The one-dimensional soft-Coulomb model of N⁴⁺

Three electrons on a continuous line repel by w(r) = 1/√(r² + 0.25), in atomic units. A nucleus of charge 7 attracts each with v(x) = −7/√(x² + 0.25). E is the lowest doublet, and E′ the lowest quartet.

Bounds, including those on v, orbital energies and Onsager's cost, are rounded outwards (lower ones down, upper ones up). Gaps and the percentage recovered come from the printed numbers.

Cutting the line at ±6 with Neumann conditions can only lower E, and v ≥ −1.163 outside. With one, two or three electrons out there, their repulsion dropped and the rest bounded as below, the energy is at least −20.566 − 1.163 = −21.729, −11.082 − 2 × 1.163 = −13.408 or −3 × 1.163 = −3.489. So a lower bound for |x| < 6 holds on the whole line, up to −21.729.

At the nucleus, v(0) = −14. Inside the cuts, orbitals 1 to 8 have energies of at least −11.082, −6.698, −4.383, −3.045, −2.227, −1.700, −1.377, −1.136. Dropping w gives E ≥ −2 × 11.082 − 6.698 = −28.862.

Onsager: w is positive definite, so the three electrons with countercharge 2.3 at 0 have energy ≥ 0, self-terms included. In place of their repulsion, v becomes −4.7/√(x² + 0.25), at a cost of ½(3 + 2.3²)w(0) ≤ 8.290. The new levels inside the cuts give E ≥ −2 × 7.115 − 3.881 − 8.290 = −26.401, recovering 63% of w's effect (about 3.91).

A preliminary trial state gives E ≤ −24.94. Bazley's inequality w ≥ P[P(w + c)⁻¹P]⁻¹P − c holds for any projection P and shift c > 0. If P keeps the orbital products with energy under the cutoff −24.94 + 3c, all others stay at or above −24.94, and a finite matrix gives the bound. Projected singly, the pairs in the orbitals (1,1,2), even or odd under exchange, would trade means for harmonic means:
pair | number | ⟨w⟩ | 1/⟨1/(w + 0.5)⟩ − 0.5
(1,1) even | 1 | 1.611 | 1.543
(1,2) odd | 1.5 | 1.285 − 0.181 ≈ 1.104 | 1.037
(1,2) even | 0.5 | 1.285 + 0.181 ≈ 1.466 | 1.364
First order is about −28.862 + 1.611 + 1.5 × 1.104 + 0.5 × 1.466 ≈ −24.862. The cutoff −23.44 keeps seven doublets and gives −25.069. The best trial state's main configurations in the first eight orbitals have these uncertified weights.
orbitals | energy | in that matrix's lowest state | in the best trial state (hard-wall orbitals)
(1,1,2) | −2 × 11.082 − 6.698 = −28.862 | 0.9880 | 0.9797
(1,1,4) | −2 × 11.082 − 3.045 = −25.209 | 0.0113 | 0.0133
(1,2,3) | −11.082 − 6.698 − 4.383 = −22.163 | left out | 0.0044
(1,1,6) | −2 × 11.082 − 1.700 = −23.864 | 0.0007 | 0.0010
(1,1,8) | −2 × 11.082 − 1.136 = −23.300 | left out | 0.0004
(1,2,5) | −11.082 − 6.698 − 2.227 = −20.007 | left out | 0.0003
all others | – | under 0.0005 | 0.0009

Rayleigh–Ritz with walls at ±6 gives upper bounds, and gaps are relative to w's effect, 3.91.
c | cutoff | Neumann states | lower | upper | gap | time
0.5 | −23.44 | 7 | −25.07 | −24.90 | 4.3% | 30 ms
1.5 | −20.44 | 17 | −24.992 | −24.939 | 1.4% | 30 ms
3 | −15.94 | 57 | −24.959 | −24.945 | 0.36% | 40 ms
5 | −9.94 | 247 | −24.9512 | −24.9476 | 0.092% | 80 ms
7 | −3.94 | 700 | −24.9495 | −24.9480 | 0.038% | 0.27 s
With fewer states, Neumann cuts at ±1 give −25.943 inside but only −27.130 outside, and walls there give −22.835. Neumann cuts at ±2 give −24.990 inside and −23.962 outside, and walls there give −24.909. Altogether −24.9495 ≤ E ≤ −24.9480.

The same method encloses the other state.
state | bound without w (inside the cuts) | main orbitals and weight | lower | upper | minus E
lowest quartet | −22.163 | (1,2,3), 96% | −19.48895 | −19.48869 | [5.45905, 5.46081]

Heavier nuclei give:
nuclear charge | E | E′ − E
8 | [−29.6569, −29.6553] | [6.2898, 6.2926]
9 | [−34.4447, −34.4429] | [7.0883, 7.0914]
11 | [−44.20942, −44.20878] | [8.60061, 8.60178]